Single positivity conditions for spinless fermions on a graph of seven sites and seven bonds

The c are fermion operators, and n = c†c. There are N particles. Enclose the lowest eigenvalue E₀ of
  (a) H = 4n₁n₂ + 4n₂n₃ + 4n₃n₄ + 4n₃n₅ + 4n₄n₅ + 4n₅n₆ + 4n₆n₇ − (c†₁c₂ + c†₂c₃ + c†₃c₄ − c†₃c₅ + c†₄c₅ + c†₅c₆ + c†₆c₇ + h.c.); N = 2
  (b) H = 4n₁n₂ + 2n₂n₃ + 4n₃n₄ + 4n₃n₅ + 4n₄n₅ + 2n₅n₆ + 4n₆n₇ − (c†₁c₂ − c†₂c₃ − c†₃c₄ + c†₃c₅ − c†₄c₅ − c†₅c₆ + c†₆c₇ + h.c.); N = 5

Bounds are rounded outwards (lower ones down, upper ones up). Percentages come from the rounded numbers as printed.

(a) H is unchanged by complex conjugation and the site permutation (1 7)(2 6)(3 5). Average the ground state over the group that these generate, and write ≃ between operators that then have equal means. Then H ≃ −4c†₁c₂ − 4c†₂c₃ − 4c†₃c₄ + 2c†₃c₅ + 8n₁n₂ + 8n₂n₃ + 8n₃n₄ + 4n₃n₅. The aim is to write this as a constant plus positive multiples of operators P with ⟨P⟩ ≥ 0. Below, |A|² is A†A. The standard conditions D, Q and G are A†A for A made of cc, c†c† and c†c, while T1 and T2 are A†A + AA† for ccc and c†cc.

With inequalities on single sites and bonds, the operators are
  P₁ = 2 − Σn ≃ 2 − 2n₁ − 2n₂ − 2n₃ − n₄ (mean 0)
  P₂ = n₁n₂ (D)
  P₃ = |2n₁(1 − n₂) − c†₁c₂|² = 4n₁ + n₂ − 5n₁n₂ − (2c†₁c₂ + h.c.) ≃ 4n₁ + n₂ − 4c†₁c₂ − 5n₁n₂
  P₄ = n₂n₃ (D)
  P₅ = |n₂(1 − n₃) − c†₂c₃|² = n₂ + n₃ − 2n₂n₃ − (c†₂c₃ + h.c.) ≃ n₂ + n₃ − 2c†₂c₃ − 2n₂n₃
  P₆ = |2n₂(1 − n₃) − c†₂c₃|² = 4n₂ + n₃ − 5n₂n₃ − (2c†₂c₃ + h.c.) ≃ 4n₂ + n₃ − 4c†₂c₃ − 5n₂n₃
  P₇ = n₃n₄ (D)
  P₈ = |n₃(1 − n₄) − c†₃c₄|² = n₃ + n₄ − 2n₃n₄ − (c†₃c₄ + h.c.) ≃ n₃ + n₄ − 2c†₃c₄ − 2n₃n₄
  P₉ = n₃n₅ (D)
  P₁₀ = (1 − n₃)(1 − n₅) = 1 − n₃ − n₅ + n₃n₅ ≃ 1 − 2n₃ + n₃n₅ (Q)
  P₁₁ = |n₃(1 − n₅) + c†₃c₅|² = n₃ + n₅ − 2n₃n₅ + (c†₃c₅ + h.c.) ≃ 2n₃ + 2c†₃c₅ − 2n₃n₅
Then 4H ≃ 8P₁ + 52P₂ + 4P₃ + 50P₄ + 4P₅ + 2P₆ + 48P₇ + 8P₈ + 21P₉ + 3P₁₀ + 4P₁₁ − 19, so E₀ ≥ −19/4 = −4.75.

Allowing triangles too, the new operators are
  P₁₂ = n₄
  P₁₃ = |n₁(1 − n₂) − c†₁c₂|² = n₁ + n₂ − 2n₁n₂ − (c†₁c₂ + h.c.) ≃ n₁ + n₂ − 2c†₁c₂ − 2n₁n₂
  P₁₄ = |c₃ − c₄ + c₅|² = n₃ + n₄ + n₅ − (c†₃c₄ − c†₃c₅ + c†₄c₅ + h.c.) ≃ 2n₃ + n₄ − 4c†₃c₄ + 2c†₃c₅
  P₁₅ = n₃n₄n₅ + (1 − n₃)(1 − n₄)(1 − n₅) = 1 − n₃ − n₄ − n₅ + n₃n₄ + n₃n₅ + n₄n₅ ≃ 1 − 2n₃ − n₄ + 2n₃n₄ + n₃n₅ (T1)
Then 3H ≃ 5P₁ + 38P₂ + 2P₃ + 36P₄ + 6P₅ + 22P₇ + 11P₉ + 3P₁₂ + 2P₁₃ + 3P₁₄ + P₁₅ − 11, so E₀ ≥ −11/3 ≥ −3.6667.

For an upper bound, take the product (unnormalized; a ket lists its sites' occupations, and its own creation operators stand in the order of those sites):
  4|100⟩ + 5|010⟩ + 2|001⟩ on sites 1, 2 and 3, with ⟨c†₁c₂⟩ = 4/9, ⟨c†₂c₃⟩ = 2/9, ⟨n₁n₂⟩ = ⟨n₂n₃⟩ = 0, ⟨n₃⟩ = 4/45
  |1000⟩ + 2|0100⟩ + 3|0010⟩ + 2|0001⟩ on sites 4, 5, 6 and 7, with ⟨c†₄c₅⟩ = 1/9, ⟨c†₅c₆⟩ = ⟨c†₆c₇⟩ = 1/3, ⟨n₄⟩ = 1/18, ⟨n₅⟩ = 2/9, ⟨n₄n₅⟩ = ⟨n₅n₆⟩ = ⟨n₆n₇⟩ = 0
The blocks are created one after another. Between two of them, hopping has mean 0, and densities are independent. This gives −2·(4/9) − 2·(2/9) − 2·(1/9) − 4·(1/3) = −26/9 from the hopping and 4·(4/45)·(1/18) + 4·(4/45)·(2/9) = 8/81 from the interaction. So ⟨H⟩ = −226/81 ≤ −2.7901.

Hence −3.6667 ≤ E₀ ≤ −2.7901, a gap of 30% of the energy that the trial state gains by hopping (2.889). Numerically (uncertified) E₀ ≈ −2.9910, so the lower bound has 77% of the slack.

(b) Average as before. Then H ≃ −4c†₁c₂ + 4c†₂c₃ + 4c†₃c₄ − 2c†₃c₅ + 8n₁n₂ + 4n₂n₃ + 8n₃n₄ + 4n₃n₅.

With inequalities on single sites and bonds, the operators are
  P₁ = Σn − 5 ≃ −5 + 2n₁ + 2n₂ + 2n₃ + n₄ (mean 0)
  P₂ = (1 − n₁)(1 − n₂) = 1 − n₁ − n₂ + n₁n₂ (Q)
  P₃ = |n₁(1 − n₂) − 3c†₁c₂|² = n₁ + 9n₂ − 10n₁n₂ − (3c†₁c₂ + h.c.) ≃ n₁ + 9n₂ − 6c†₁c₂ − 10n₁n₂
  P₄ = |n₁(1 − n₂) − 5c†₁c₂|² = n₁ + 25n₂ − 26n₁n₂ − (5c†₁c₂ + h.c.) ≃ n₁ + 25n₂ − 10c†₁c₂ − 26n₁n₂
  P₅ = (1 − n₂)(1 − n₃) = 1 − n₂ − n₃ + n₂n₃ (Q)
  P₆ = |n₂(1 − n₃) + 2c†₂c₃|² = n₂ + 4n₃ − 5n₂n₃ + (2c†₂c₃ + h.c.) ≃ n₂ + 4n₃ + 4c†₂c₃ − 5n₂n₃
  P₇ = n₃n₄ (D)
  P₈ = (1 − n₃)(1 − n₄) = 1 − n₃ − n₄ + n₃n₄ (Q)
  P₉ = |n₃(1 − n₄) + c†₃c₄|² = n₃ + n₄ − 2n₃n₄ + (c†₃c₄ + h.c.) ≃ n₃ + n₄ + 2c†₃c₄ − 2n₃n₄
  P₁₀ = n₃n₅ (D)
  P₁₁ = (1 − n₃)(1 − n₅) = 1 − n₃ − n₅ + n₃n₅ ≃ 1 − 2n₃ + n₃n₅ (Q)
  P₁₂ = |n₃(1 − n₅) − c†₃c₅|² = n₃ + n₅ − 2n₃n₅ − (c†₃c₅ + h.c.) ≃ 2n₃ − 2c†₃c₅ − 2n₃n₅
Then 8H ≃ 66P₁ + 136P₂ + 2P₃ + 2P₄ + 72P₅ + 8P₆ + 14P₇ + 82P₈ + 16P₉ + 27P₁₀ + 21P₁₁ + 8P₁₂ + 19, so E₀ ≥ 19/8 = 2.375.

Allowing triangles too, the new operators are
  P₁₃ = 1 − n₄
  P₁₄ = |n₂(1 − n₃) + c†₂c₃|² = n₂ + n₃ − 2n₂n₃ + (c†₂c₃ + h.c.) ≃ n₂ + n₃ + 2c†₂c₃ − 2n₂n₃
  P₁₅ = |c†₃ − c†₄ + c†₅|² = 3 − n₃ − n₄ − n₅ + (c†₃c₄ − c†₃c₅ + c†₄c₅ + h.c.) ≃ 3 − 2n₃ − n₄ + 4c†₃c₄ − 2c†₃c₅
  P₁₆ = |c†₃ − 2c†₄ + c†₅|² = 6 − n₃ − 4n₄ − n₅ + (2c†₃c₄ − c†₃c₅ + 2c†₄c₅ + h.c.) ≃ 6 − 2n₃ − 4n₄ + 8c†₃c₄ − 2c†₃c₅
  P₁₇ = n₃n₄n₅ + (1 − n₃)(1 − n₄)(1 − n₅) = 1 − n₃ − n₄ − n₅ + n₃n₄ + n₃n₅ + n₄n₅ ≃ 1 − 2n₃ − n₄ + 2n₃n₄ + n₃n₅ (T1)
Then 32H ≃ 234P₁ + 488P₂ + 18P₃ + 2P₄ + 256P₅ + 22P₁₀ + 11P₁₂ + 52P₁₃ + 64P₁₄ + 10P₁₅ + 11P₁₆ + 128P₁₇ + 150, so E₀ ≥ 75/16 = 4.6875.

For an upper bound, take the product:
  |111100⟩ + 2|111010⟩ − 3|111001⟩ − 5|110110⟩ + 7|110101⟩ − 3|110011⟩ + 2|101110⟩ − 6|101101⟩ + 2|101011⟩ + |100111⟩ − 2|011101⟩ + |010111⟩ on sites 1, 2, 3, 4, 5 and 6, with ⟨c†₁c₂⟩ = 13/147, ⟨c†₂c₃⟩ = −58/147, ⟨c†₃c₄⟩ = −29/147, ⟨c†₃c₅⟩ = 22/147, ⟨c†₄c₅⟩ = −31/147, ⟨c†₅c₆⟩ = −53/147, ⟨n₁n₂⟩ = 97/147, ⟨n₂n₃⟩ = 6/49, ⟨n₃n₄⟩ = 15/49, ⟨n₃n₅⟩ = 4/49, ⟨n₄n₅⟩ = 31/147, ⟨n₅n₆⟩ = 5/49, ⟨n₆⟩ = 113/147
  |1⟩ on site 7
This gives −2·(13/147) + 2·(−58/147) + 2·(−29/147) − 2·(22/147) + 2·(−31/147) + 2·(−53/147) = −412/147 from the hopping and 4·(97/147) + 2·(6/49) + 4·(15/49) + 4·(4/49) + 4·(31/147) + 2·(5/49) + 4·(113/147) = 1258/147 from the interaction. So ⟨H⟩ = 282/49 ≤ 5.7552.

Hence 4.6875 ≤ E₀ ≤ 5.7552, a gap of 38% of the energy that the trial state gains by hopping (2.803). Numerically E₀ ≈ 5.6426, so the lower bound has 89% of the slack.